Ground-state bootstrap of a soft mode with three components

On the whole of ℝ³, with ħ = 1, H = ½(p_x² + p_y² + p_z²) + V and
  V = −0.5(x² + y² + z²) + 0.1(x² + y² + z²)² + (x + y + z) + 0.25x.
Bound the ground energy E₀ on both sides.

Bounds, including derived ones, are rounded outwards (lower ones down, upper ones up). Widths, growth factors and percentages come from the printed numbers, and keep two significant digits.

Expanded, V = 0.1x⁴ + 0.2x²y² + 0.2x²z² + 0.1y⁴ + 0.2y²z² + 0.1z⁴ − 0.5x² − 0.5y² − 0.5z² + 1.25x + y + z. The ground state is invariant under (y, z) → (z, y). The partial derivatives of V are
  V_x = 0.4x³ + 0.4xy² + 0.4xz² − x + 1.25
  V_y = 0.4x²y + 0.4y³ + 0.4yz² − y + 1
  V_z = 0.4x²z + 0.4y²z + 0.4z³ − z + 1
Stationarity, ⟨[H, O]⟩ = 0, gives
  O = xp_x: ⟨p_x²⟩ = 0.4⟨x⁴⟩ + 0.4⟨x²y²⟩ + 0.4⟨x²z²⟩ − ⟨x²⟩ + 1.25⟨x⟩
  O = yp_y: ⟨p_y²⟩ = 0.4⟨x²y²⟩ + 0.4⟨y⁴⟩ + 0.4⟨y²z²⟩ − ⟨y²⟩ + ⟨y⟩
  O = p_x: 0.4⟨x³⟩ + 0.4⟨xy²⟩ + 0.4⟨xz²⟩ − ⟨x⟩ + 1.25 = 0
  O = p_y: 0.4⟨x²y⟩ + 0.4⟨y³⟩ + 0.4⟨yz²⟩ − ⟨y⟩ + 1 = 0
  O = xp_y − yp_x: ⟨x⟩ − 1.25⟨y⟩ = 0
So E₀ = ⟨ε⟩, with ε = 0.3x⁴ + 0.6x²y² + 0.6x²z² + 0.3y⁴ + 0.6y²z² + 0.3z⁴ − x² − y² − z² + 1.875x + 1.5y + 1.5z.

Every state has ⟨O†O⟩ ≥ 0, and the ground state also has ⟨O†[H, O]⟩ ≥ 0, as O cannot lower its energy. For O = ∂_x + W, with a polynomial W, these are ⟨P⟩ ≥ 0 and ⟨N⟩ ≥ 0, where
  P = xV_x + W² − W_x, N = ½V_xx − 2WV_x + 0.5|∇W|², and likewise in the other variables.

From below:
  O = ∂_x + 1.7 + 0.71x − 0.16y − 0.16z − 0.26x² − 0.26y² − 0.26z²: P₁ = 0.4676x⁴ + 0.5352x²y² + 0.5352x²z² + 0.0676y⁴ + 0.1352y²z² + 0.0676z⁴ − 0.3692x³ + 0.0832x²y + 0.0832x²z − 0.3692xy² − 0.3692xz² + 0.0832y³ + 0.0832y²z + 0.0832yz² + 0.0832z³ − 1.3799x² − 0.2272xy − 0.2272xz − 0.8584y² + 0.0512yz − 0.8584z² + 4.184x − 0.544y − 0.544z + 2.18
  O = ∂_y + 1.4 − 0.16x + 0.78y − 0.13z − 0.21x² − 0.21y² − 0.21z²: P₂ = 0.0441x⁴ + 0.4882x²y² + 0.0882x²z² + 0.4441y⁴ + 0.4882y²z² + 0.0441z⁴ + 0.0672x³ − 0.3276x²y + 0.0546x²z + 0.0672xy² + 0.0672xz² − 0.3276y³ + 0.0546y²z − 0.3276yz² + 0.0546z³ − 0.5624x² − 0.2496xy + 0.0416xz − 0.9796y² − 0.2028yz − 0.5711z² − 0.448x + 3.604y − 0.364z + 1.18
  O = ∂_z + 1.4 − 0.16x − 0.13y + 0.78z − 0.21x² − 0.21y² − 0.21z²: P₃ = 0.0441x⁴ + 0.0882x²y² + 0.4882x²z² + 0.0441y⁴ + 0.4882y²z² + 0.4441z⁴ + 0.0672x³ + 0.0546x²y − 0.3276x²z + 0.0672xy² + 0.0672xz² + 0.0546y³ − 0.3276y²z + 0.0546yz² − 0.3276z³ − 0.5624x² + 0.0416xy − 0.2496xz − 0.5711y² − 0.2028yz − 0.9796z² − 0.448x − 0.364y + 3.604z + 1.18
  ε − 0.498P₁ − 0.487P₂ − 0.487P₃ − 0.024V_x + 0.026V_y + 0.026V_z = 0.0241818x⁴ + 0.0527636x²y² + 0.0527636x²z² + 0.0285818y⁴ + 0.0571636y²z² + 0.0285818z⁴ + 0.1088088x³ + 0.1019174x²y + 0.1019174x²z + 0.1088088xy² + 0.1088088xz² + 0.1019174y³ + 0.1019174y²z + 0.1019174yz² + 0.1019174z³ + 0.2349678x² + 0.2144416xy + 0.2144416xz + 0.1826741y² + 0.1720296yz + 0.1826741z² + 0.25172x + 0.167032y + 0.167032z − 2.21296
This equals −2.326 + vᵀGv, where the positive pivots of G's Gaussian elimination show that it is a sum of squares:
  v = (y² + z², xz, xy, x², z, y, x, 1), G = [0.0285818, 0, 0, 0.022, 0.0509587, 0.0509587, 0.0446, 0.0375; 0, 0.0087636, 0, 0, 0.0098044, 0, 0.0103, 0.0122; 0, 0, 0.0087636, 0, 0, 0.0098044, 0.0103, 0.0122; 0.022, 0, 0, 0.0241818, 0.0406587, 0.0406587, 0.0544044, 0.0424; 0.0509587, 0.0098044, 0, 0.0406587, 0.1076741, 0.0860148, 0.0950208, 0.083516; 0.0509587, 0, 0.0098044, 0.0406587, 0.0860148, 0.1076741, 0.0950208, 0.083516; 0.0446, 0.0103, 0.0103, 0.0544044, 0.0950208, 0.0950208, 0.1501678, 0.12586; 0.0375, 0.0122, 0.0122, 0.0424, 0.083516, 0.083516, 0.12586, 0.11304], pivots ≈ 0.029, 0.0088, 0.0088, 0.0072, 0.0056, 8.5×10⁻⁴, 7.6×10⁻⁴, 0.0023
Hence E₀ ≥ −2.326.

From above:
  O = ∂_x + 1.4x + 0.3y + 0.3z + 0.1y² + 0.1z²: N₄ = −0.08x³y² − 0.08x³z² − 0.08xy⁴ − 0.16xy²z² − 0.08xz⁴ − 1.12x⁴ − 0.24x³y − 0.24x³z − 1.12x²y² − 1.12x²z² − 0.24xy³ − 0.24xy²z − 0.24xyz² − 0.24xz³ + 0.2xy² + 0.2xz² + 3.4x² + 0.6xy + 0.6xz − 0.03y² − 0.03z² − 3.5x − 0.69y − 0.69z + 0.57
  O = ∂_y + 0.2x + 1.2y + 0.2z − 0.1xy: N₅ = 0.08x³y² + 0.08xy⁴ + 0.08xy²z² − 0.16x³y − 0.96x²y² − 0.16x²yz − 0.16xy³ − 0.16xyz² − 0.96y⁴ − 0.16y³z − 0.96y²z² − 0.16yz³ − 0.2xy² + 0.205x² + 0.6xy + 3.005y² + 0.4yz + 0.2z² − 0.52x − 2.42y − 0.4z + 0.26
  O = ∂_z + 0.2x + 0.2y + 1.2z − 0.1xz: N₆ = 0.08x³z² + 0.08xy²z² + 0.08xz⁴ − 0.16x³z − 0.16x²yz − 0.96x²z² − 0.16xy²z − 0.16xz³ − 0.16y³z − 0.96y²z² − 0.16yz³ − 0.96z⁴ − 0.2xz² + 0.205x² + 0.6xz + 0.2y² + 0.4yz + 3.005z² − 0.52x − 0.4y − 2.42z + 0.26
  −ε − 0.46N₄ − 0.46N₅ − 0.46N₆ + 1.2V_x + V_y + V_z = 0.2152x⁴ + 0.184x³y + 0.184x³z + 0.3568x²y² + 0.1472x²yz + 0.3568x²z² + 0.184xy³ + 0.184xy²z + 0.184xyz² + 0.184xz³ + 0.1416y⁴ + 0.1472y³z + 0.2832y²z² + 0.1472yz³ + 0.1416z⁴ + 0.48x³ + 0.4x²y + 0.4x²z + 0.48xy² + 0.48xz² + 0.4y³ + 0.4y²z + 0.4yz² + 0.4z³ − 0.7526x² − 0.552xy − 0.552xz − 0.4605y² − 0.368yz − 0.4605z² − 0.9866x − 0.8854y − 0.8854z + 2.9986
This is 1.3 plus a sum of squares, whose exact Gram matrix has size 10.
Hence E₀ ≤ −1.3.

Give weight 1 to x, y and z and weight 2 to each momentum. Both conditions, for all O up to a total weight, and stationarity, for products of two such O, form a semidefinite program in the moments. Its least and greatest ⟨H⟩ bound E₀, and its duals are checked exactly. The width between the bounds is relative to the zero-point energy, E₀ − min V ≈ 1.99.

constraints | free moments | lower | upper | width | seconds
⟨V⟩ with position moments only | 21 | −4.2330 | none | — | 0.02
weight 2, without ⟨O†[H, O]⟩ ≥ 0 | 18 | −2.310 | none | — | 0.03
weight 2 (13 operators) | 24 | −2.310 | −1.87 | 0.22 | 0.04
weight 3 (32 operators) | 70 | −2.23922 | −2.2354 | 0.0019 | 0.5
weight 4 (71 operators) | 139 | −2.2383550 | −2.238340 | 7.5×10⁻⁶ | 5
weight 5 (140 operators) | 285 | −2.23835201 | −2.23835200 | 5.0×10⁻⁹ | 76

Trial states give E₀ ≤ −2.142 (Hartree product) and E₀ ≤ −2.23835200 (24 oscillator states a variable). The bootstrap's upper bound passes the first at weight 3.

With constraints left out at weight 3, each bound's distance from the opposite end of the best interval, [−2.23835201, −2.23835200], grows by the factor in brackets:

restriction | lower | upper
momenta appear in no product | −2.2428 (×5.1) | −1.98 (×88)
no O above weight 2 mixes variables | −2.253 (×17) | −2.192 (×16)
no O above weight 2 mixes three variables | −2.2394 (×1.2) | −2.2349 (×1.2)
⟨O†[H, O]⟩ ≥ 0 only to weight 2, stationarity kept | −2.310 (×83) | −1.87 (×120)
no O of weight 3 acts on y or z | −2.291 (×61) | −2.04 (×67)

The same constraints bound other means. The further columns are uncertified.

mean of | certified at weight 3 | a loose optimum at weight 2, without ⟨O†[H, O]⟩ ≥ 0 | Hartree product state
x | [−1.2077, −1.2061] | −1.19 | −1.21
y | [−0.9662, −0.9649] | −0.95 | −0.95
x² | [1.8545, 1.8578] | 1.84 | 1.82
y² | [1.3628, 1.3648] | 1.37 | 1.29
xy | [1.0933, 1.0954] | 1.03 | 1.15
yz | [0.8743, 0.8769] | 0.83 | 0.90
x⁴ | [5.801, 5.839] | 5.96 | 5.43
p_x² | [0.7020, 0.7053] | 0.66 | 0.72

O = y − z + 0.07xy − 0.07xz + 0.07y² − 0.07z² − 0.01x²y + 0.01x²z has zero mean, ⟨O[H, O]⟩ ≤ 0.595 and ⟨O²⟩ ≥ 0.5862, so E₁ − E₀ ≤ 1.016 (diagonalization gives 1.006). The variance of y is at least 0.429, so the dipole sum rule makes its polarizability at least 4 × 0.429² ≥ 0.736. A Gaussian with variances 0.34, 0.38 and 0.38, centred at (−1.2, −0.95, −0.95), gives E₀ ≤ −2.107, above the best upper bound by 6.6% of the zero-point energy.